Consistent marginals for the spin-(½, 1) compass comb

Each cell n ∈ ℤ has spins aₙ and bₙ of lengths ½ and 1 (ħ = 1), and

H = Σₙ [aˣₙaˣₙ₊₁ + 2 aᶻₙbᶻₙ].

Bound the ground-state energy per cell, e, by requiring a cluster's density matrix to look translation invariant.

Gaps and percentages come from the printed, rounded numbers.

On the consecutive sites a₁, b₁, a₂, b₂, a₃, b₃, a₄ (written a₁…a₄), sharing each term equally among its copies gives

K = (1/3) (aˣ₁aˣ₂ + aˣ₂aˣ₃ + aˣ₃aˣ₄) + (2/3) (aᶻ₁bᶻ₁ + aᶻ₂bᶻ₂ + aᶻ₃bᶻ₃),

whose translates add up to H. The sectors of K begin at −1.02092 for even parity of the number of steps down from all spins up and −1.02092 for odd. So e ≥ −1.02092 (bounds are verified and rounded outwards). Averaged over translations, the true state has the same reduced density matrix (marginal) on a₁…a₃ and a₂…a₄, and minimizing ⟨K⟩ under that condition raises the bound to −1.01599. To see what matters, each row below requires one more operator to have the same mean on all its copies in the cluster. Each was picked for its gain and simplicity, from up to 13 tried at that step.

operator | copies' means in the previous optimal density matrix | e ≥ | part of the full gain so far
aᶻₙbᶻₙ | −0.496, −0.492, −0.481 | −1.01760 | 67%
aˣₙaˣₙ₊₁ | −0.042, −0.023, −0.042 | −1.01599 | 100%

The multipliers of these conditions add terms that cancel between translates. Rounded, they give the certificate

K′ = 0.25 aˣ₁aˣ₂ + 0.5 aˣ₂aˣ₃ + 0.25 aˣ₃aˣ₄ + 0.05 aᶻ₁bᶻ₁ + aᶻ₂bᶻ₂ + 0.95 aᶻ₃bᶻ₃.

The sectors of K′ begin at −1.01604 for even parity and −1.01604 for odd. So e ≥ −1.01604. The last row's −1.01599 uses the multipliers before rounding, in a separate certificate.

Matrix-product states of bond dimension χ give e ≤ −1.01568 (χ = 2 to 32). The best product state found has −1.00000, so the correlation energy is about 0.01568. The table's three lower bounds impose no condition, equal means for the terms of H, and equal marginals. The gap from the third to −1.01568 is given relative to the correlation energy.

best cluster tried of each length | states | no condition | terms of H | marginals | gap | time
a₁b₁a₂ | 12 | −1.031 | −1.031 | −1.031 | 98% | 0.01 s
a₁…b₂ | 36 | −1.031 | −1.031 | −1.031 | 98% | 0.02 s
a₁…a₃ | 72 | −1.0236 | −1.0176 | −1.0176 | 12% | 0.04 s
a₁…b₃ | 216 | −1.0235 | −1.0176 | −1.0176 | 12% | 0.2 s
a₁…a₄ | 432 | −1.02092 | −1.01599 | −1.01599 | 2.0% | 2 s

Hence −1.01599 ≤ e ≤ −1.01568. The lower bound comes from the marginals on a₁…a₄, by a separate certificate that is not printed. On a₁…a₄, operators outside H add nothing to the digits of −1.01599.

uncertified mean | optimum on 7 spins | trial state
aˣₙaˣₙ₊₁ | −0.033 | −0.032
aᶻₙbᶻₙ | −0.492 | −0.492

With coefficient g on O = aᶻₙbᶻₙ, equal marginals within a₁…b₃ and freshly optimized trial states with χ ≤ 16 give:

g | e ≥ | e ≤ | product state | gap | ⟨O⟩ at the optimum | in the trial state
0.5 | −0.3334 | −0.3183 | −0.3125 | 260% | −0.333 | −0.318
1 | −0.5387 | −0.5317 | −0.5000 | 22% | −0.455 | −0.467
2 | −1.0176 | −1.01568 | −1.00000 | 12% | −0.490 | −0.492
3 | −1.51130 | −1.51043 | −1.50000 | 8.3% | −0.496 | −0.497
4 | −2.00831 | −2.00782 | −2.00000 | 6.3% | −0.498 | −0.498